Free energy of a spin-1 Heisenberg cluster of six sites

Quantum spins a, b, c, d, e, f of size 1 have H = ΣJ S·S′ = a·e + a·f + b·e + b·f + c·e + c·f + d·e + d·f + 2 e·f. With ħ and Boltzmann's constant 1, bound F = −T ln Z at T = 2.

Bounds are rounded outwards (lower ones down, upper ones up), and the gaps between them come from the printed numbers.

There are 3⁶ = 729 states. With X = S(S + 1) = 2, the means mₙ of Hⁿ over them are m₁ = 0, m₂ = ΣJ²XX′/3 = (8×2² + 4×2²)/3 = 16 and, with four triangles, aef, bef, cef and def, m₃ = (2/3)ΣΠ(JX) − ΣJ³XX′/6 = (2/3)(4×16) − 64/6 = 32. Exact integer traces give the next ones as 5824/9, 26960/9, 117568/3, 6976144/27.

Adding angular momenta, e·(a + b + c + d) ≥ −5, f·(a + b + c + d) ≥ −5 and 2 e·f ≥ −4, so H ≥ −14. Parallel spins give the ceiling 10.

Z/729 is the mean over the spectrum of φ(x) = exp(−(1/2)x), whose derivatives alternate in sign. A Gauss, Radau or Lobatto rule replaces the spectrum by a few weighted nodes with the same first K moments. It fixes none, one or both of those two ends as nodes, and the others are the roots of an orthogonal polynomial. By Hermite's remainder it overestimates Z if it has a node at −14, and otherwise underestimates it.
K = 2: Radau gives (4/53) φ(−14) + (49/53) φ(8/7) ≈ 82.76 + 0.52, so F ≥ −22.028.
   Radau gives (25/29) φ(−8/5) + (4/29) φ(10) ≈ 1.919 + 0.001, so F ≤ −14.487.
K = 3: Lobatto gives (16/615) φ(−14) + 0.8702 φ(−24/31) + (52/501) φ(10) ≈ 28.53 + 1.28 + 0.0007, so F ≥ −19.974.
   Gauss, from the roots of x² − 2x − 16, gives 0.62127 φ(1 − √17) + 0.3787 φ(1 + √17) ≈ 2.9611 + 0.0292, so F ≤ −15.374.
K = 4: Radau, from the roots of 117x² − 395x − 1688, gives (92/13387) φ(−14) + 0.68665 φ(−2.4685) + 0.3065 φ(5.845) ≈ 7.536 + 2.359 + 0.016, so F ≥ −17.771.
   Radau, from the roots of 36x² + 43x − 392, gives 0.46558 φ(−3.9507) + 0.4838 φ(2.756) + (92/1819) φ(10) ≈ 3.356 + 0.122 + 0.0003, so F ≤ −15.676.
K = 5: Lobatto, from the roots of 31176x² − 675x − 368824, gives 0.0022683 φ(−14) + 0.53643 φ(−3.4287) + 0.4187 φ(3.450) + 0.04265 φ(10) ≈ 2.4875 + 2.9788 + 0.0746 + 0.0003, so F ≥ −16.608.
   Gauss, from the roots of 1656x³ − 6021x² − 54934x + 43344, gives 0.32644 φ(−4.6692) + 0.52332 φ(0.7411) + 0.15024 φ(7.564) ≈ 3.3706 + 0.3613 + 0.0034, so F ≤ −15.819.
K = 6: Radau, from the roots of x³ − 5.279981x² − 27.62207x + 49.89409, gives 0.0007736 φ(−14) + 0.401195 φ(−4.18095) + 0.475513 φ(1.49880) + 0.1225 φ(7.962) ≈ 0.8484 + 3.2452 + 0.2248 + 0.0023, so F ≥ −16.111.
   Radau, from the roots of x³ + 0.89916x² − 27.756x − 23.208, gives 0.21441 φ(−5.306) + 0.51345 φ(−0.8345) + 0.24277 φ(5.241) + 0.029372 φ(10) ≈ 3.044 + 0.779 + 0.018 + 0.0002, so F ≤ −15.874.

Twenty traces took 0.3 s. Gaps are relative to −T ln 729 − F, which is 2.72 at the last row's midpoint, and K = 11 is skipped.
K | F ≥ | F ≤ | gap
6 | −16.111 | −15.874 | 8.7%
7 | −15.956 | −15.894 | 2.3%
8 | −15.918 | −15.901 | 0.63%
9 | −15.9058 | −15.9028 | 0.11%
10 | −15.90395 | −15.90330 | 0.024%
12 | −15.903393 | −15.903374 | 0.00070%
13 | −15.9033784 | −15.9033763 | 7.7×10⁻⁵%
For the lower bound at K = 6, the bond-by-bond floor −20 gives −16.656, and the floor −8.01 from a certified diagonalization gives −15.937.

The susceptibility has χT = tr M²e^(−H/T)/Z, with M = ΣSᶻ. The same rules bound that trace, on the spectrum weighted by M², and it is divided by the opposite bound on Z. The mean of M² over all states is ΣX/3 = 4, that of M²H is (2/9)ΣJXX′ = 80/9, and higher powers of H give 2608/27, 1664/3, 147808/27, 3404480/81. With K = 12:
T | F ≥ | F ≤ | χT ≥ | χT ≤
8 | −53.645 | −53.644 | 3.132 | 3.133
4 | −28.012 | −28.011 | 2.655 | 2.656
2 | −15.904 | −15.903 | 2.296 | 2.298
1 | −10.72 | −10.69 | 2.22 | 2.32
1/2 | −10.65 | −8.89 | 0.06 | no useful bound